Anticommuting sets for a compass model on an infinite diamond chain

Each site has a spin ½ with Pauli matrices X, Y, Z, and a string is a product of these. H is the sum of h over all shifts of the site numbers by multiples of 3. Enclose the ground-state energy per cell, e₀, for
  (a) h = X₁X₂ + Z₁Z₃ − 3X₂X₃ − 3Y₂Y₄ − 3Z₃Z₄
  (b) h = −X₁X₂ − Z₁Z₃ − 3X₂X₃ − Y₂Y₄ − Z₃Z₄
  (c) h = −2Z₁Z₂ − 2Y₁Y₃ − Z₂Z₃ − 2X₂X₄ − 2X₃X₄

Bounds are rounded outwards (lower ones down, upper ones up). Percentages come from the rounded numbers as printed.

(a) Giving each term its own lowest eigenvalue, e₀ ≥ −11. After averaging the state over shifts, a string and its shifts have the same mean. These terms anticommute:
  X₁X₂ with Z₁Z₃, Y₂Y₄
  Z₁Z₃ with X₂X₃
  X₂X₃ with Y₂Y₄, Z₃Z₄
  Y₂Y₄ with Z₃Z₄, X₄X₅, Z₄Z₆
  Z₃Z₄ with X₄X₅
A sum Σ aP of mutually anticommuting strings squares to Σ a², so it is at least −√(Σ a²). Splitting the terms into such groups,
  X₁X₂ + Z₁Z₃ ≥ −√(1 + 1) = −√2
  −3X₂X₃ − 3Z₃Z₄ − 3Y₂Y₄ ≥ −√(9 + 9 + 9) = −3√3
and e₀ ≥ −√2 − 3√3 ≥ −6.6104.

Putting a = ⟨P⟩ gives Σ⟨P⟩² ≤ 1 on any such set. These inequalities can be added with weights, even where the sets overlap. The weighted sets
  3 × {X₂X₃, Y₂Y₄, Z₃Z₄}
  1 × {Y₂Y₄, X₄X₅, Z₄Z₆}
add up to ⟨X₁X₂⟩² + ⟨Z₁Z₃⟩² + 3⟨X₂X₃⟩² + 4⟨Y₂Y₄⟩² + 3⟨Z₃Z₄⟩² ≤ 4. By Cauchy–Schwarz, with each squared coupling divided by its coefficient in that sum,
  ⟨h⟩² ≤ 4·(1 + 1 + 9/3 + 9/4 + 9/3) = 41,
so e₀ ≥ −√41 ≥ −6.4032.

For an upper bound, take these blocks side by side (unnormalized, with Z = 1 on ↑), repeated every six sites:
  6|↑↑↑⟩ − |↑↓↑⟩ − 3|↓↑↑⟩ − 2|↓↑↓⟩ + 2|↓↓↑⟩ + |↓↓↓⟩ on sites 2, 3 and 4, with ⟨X₂⟩ = −8/11, ⟨Z₃⟩ = 43/55, ⟨X₄⟩ = 16/55, ⟨Z₄⟩ = 9/11, ⟨X₂X₃⟩ = 6/11, ⟨Y₂Y₄⟩ = 26/55, ⟨Z₃Z₄⟩ = 37/55
  |↑↑↑⟩ + 2|↑↑↓⟩ − 2|↑↓↑⟩ − 2|↑↓↓⟩ − |↓↑↓⟩ + 6|↓↓↓⟩ on sites 5, 6 and 7, with ⟨X₅⟩ = −14/25, ⟨Z₆⟩ = −19/25, ⟨X₇⟩ = 6/25, ⟨Z₇⟩ = −4/5, ⟨X₅X₆⟩ = 14/25, ⟨Y₅Y₇⟩ = 13/25, ⟨Z₆Z₇⟩ = 16/25
A term's mean is the product of its parts' means in the blocks. The terms of h and of its shift by 3 give e₀ ≤ [(6/25)·(−8/11) + (−4/5)·(43/55) − 3·(6/11) − 3·(26/55) − 3·(37/55) + (16/55)·(−14/25) + (9/11)·(−19/25) − 3·(14/25) − 3·(13/25) − 3·(16/25)]/2 ≤ −5.9087.

Hence −6.4032 ≤ e₀ ≤ −5.9087, a gap of 8.4% of the trial energy's depth below the spectrum's mean (at 0). A ring of 12 sites gives −6.055 (uncertified).

(b) Term by term, e₀ ≥ −7. Grouping the terms,
  −X₁X₂ − Z₁Z₃ ≥ −√(1 + 1) = −√2
  −3X₂X₃ − Z₃Z₄ − Y₂Y₄ ≥ −√(9 + 1 + 1) = −√11
and e₀ ≥ −√2 − √11 ≥ −4.7309.

The weighted sets
  2 × {Z₁Z₃, X₂X₃}
  6 × {X₂X₃, Y₂Y₄, Z₃Z₄}
  3 × {Y₂Y₄, X₄X₅, Z₄Z₆}
add up to 3⟨X₁X₂⟩² + 5⟨Z₁Z₃⟩² + 8⟨X₂X₃⟩² + 9⟨Y₂Y₄⟩² + 6⟨Z₃Z₄⟩² ≤ 11. By Cauchy–Schwarz,
  ⟨h⟩² ≤ 11·(1/3 + 1/5 + 9/8 + 1/9 + 1/6) = 7667/360,
so e₀ ≥ −4.6149.

For an upper bound, start from the uniform mixture with X₁X₂ = X₂X₃ = 1, repeated every three sites. With c = cos θ and s = sin θ, U = exp(iθG/2) has U†PU = cP + i·sPG if P anticommutes with G. Apply U, with all its repeats, in turn for
  G = X₂Y₃Z₄, c₁ = 24/25, s₁ = 7/25
  G = Z₁X₂Y₃, c₂ = 40/41, s₂ = 9/41
  G = Z₂X₃Y₄, c₃ = 40/41, s₃ = −9/41
Only products of the fixed strings have nonzero means in the starting state, so ⟨X₁X₂⟩ = c₁c₂c₃² = 61440/68921, ⟨Z₁Z₃⟩ = c₁s₂c₃² = 13824/68921, ⟨X₂X₃⟩ = c₁c₂c₃ = 1536/1681, ⟨Y₂Y₄⟩ = −c₁c₂s₃ = 1728/8405, ⟨Z₃Z₄⟩ = s₁c₂ = 56/205. This gives ⟨h⟩ = −61440/68921 − 13824/68921 − 3·(1536/1681) − 1728/8405 − 56/205 ≤ −4.3120.

Hence −4.6149 ≤ e₀ ≤ −4.3120, a gap of 7.0% of the trial energy's depth below the spectrum's mean (at 0). A ring of 12 sites gives −4.373.

(c) Term by term, e₀ ≥ −9. These terms anticommute:
  Z₁Z₂ with Y₁Y₃, X₂X₄
  Y₁Y₃ with Z₂Z₃, X₃X₄
  Z₂Z₃ with X₂X₄, X₃X₄
  X₂X₄ with Z₄Z₅, Y₄Y₆
  X₃X₄ with Z₄Z₅, Y₄Y₆
Grouping the terms,
  −Z₂Z₃ − 2X₂X₄ ≥ −√(1 + 4) = −√5
  −2X₃X₄ − 2Z₄Z₅ − 2Y₄Y₆ ≥ −√(4 + 4 + 4) = −2√3
and e₀ ≥ −2√3 − √5 ≥ −5.7002.

The weighted sets
  2 × {Y₁Y₃, Z₂Z₃, X₃X₄}
  3 × {X₂X₄, Z₄Z₅, Y₄Y₆}
  1 × {X₃X₄, Z₄Z₅, Y₄Y₆}
add up to 4⟨Z₁Z₂⟩² + 6⟨Y₁Y₃⟩² + 2⟨Z₂Z₃⟩² + 3⟨X₂X₄⟩² + 3⟨X₃X₄⟩² ≤ 6. By Cauchy–Schwarz,
  ⟨h⟩² ≤ 6·(4/4 + 4/6 + 1/2 + 4/3 + 4/3) = 29,
so e₀ ≥ −√29 ≥ −5.3852.

For an upper bound, take the state, repeated every three sites:
  3|↑↑↓⟩ + 2|↑↓↑⟩ + 3|↓↑↑⟩ + 6|↓↓↓⟩ on sites 2, 3 and 4, with ⟨Z₂⟩ = ⟨Z₄⟩ = −16/29, ⟨Y₃⟩ = ⟨Y₄⟩ = 0, ⟨X₂X₄⟩ = 21/29, ⟨Z₂Z₃⟩ = 16/29, ⟨X₃X₄⟩ = 24/29
This gives ⟨h⟩ = −2·(−16/29)·(−16/29) − 16/29 − 2·(21/29) − 2·(24/29) = −3586/841 ≤ −4.2639.

Hence −5.3852 ≤ e₀ ≤ −4.2639, a gap of 26% of the trial energy's depth below the spectrum's mean (at 0). A ring of 12 sites gives −4.942.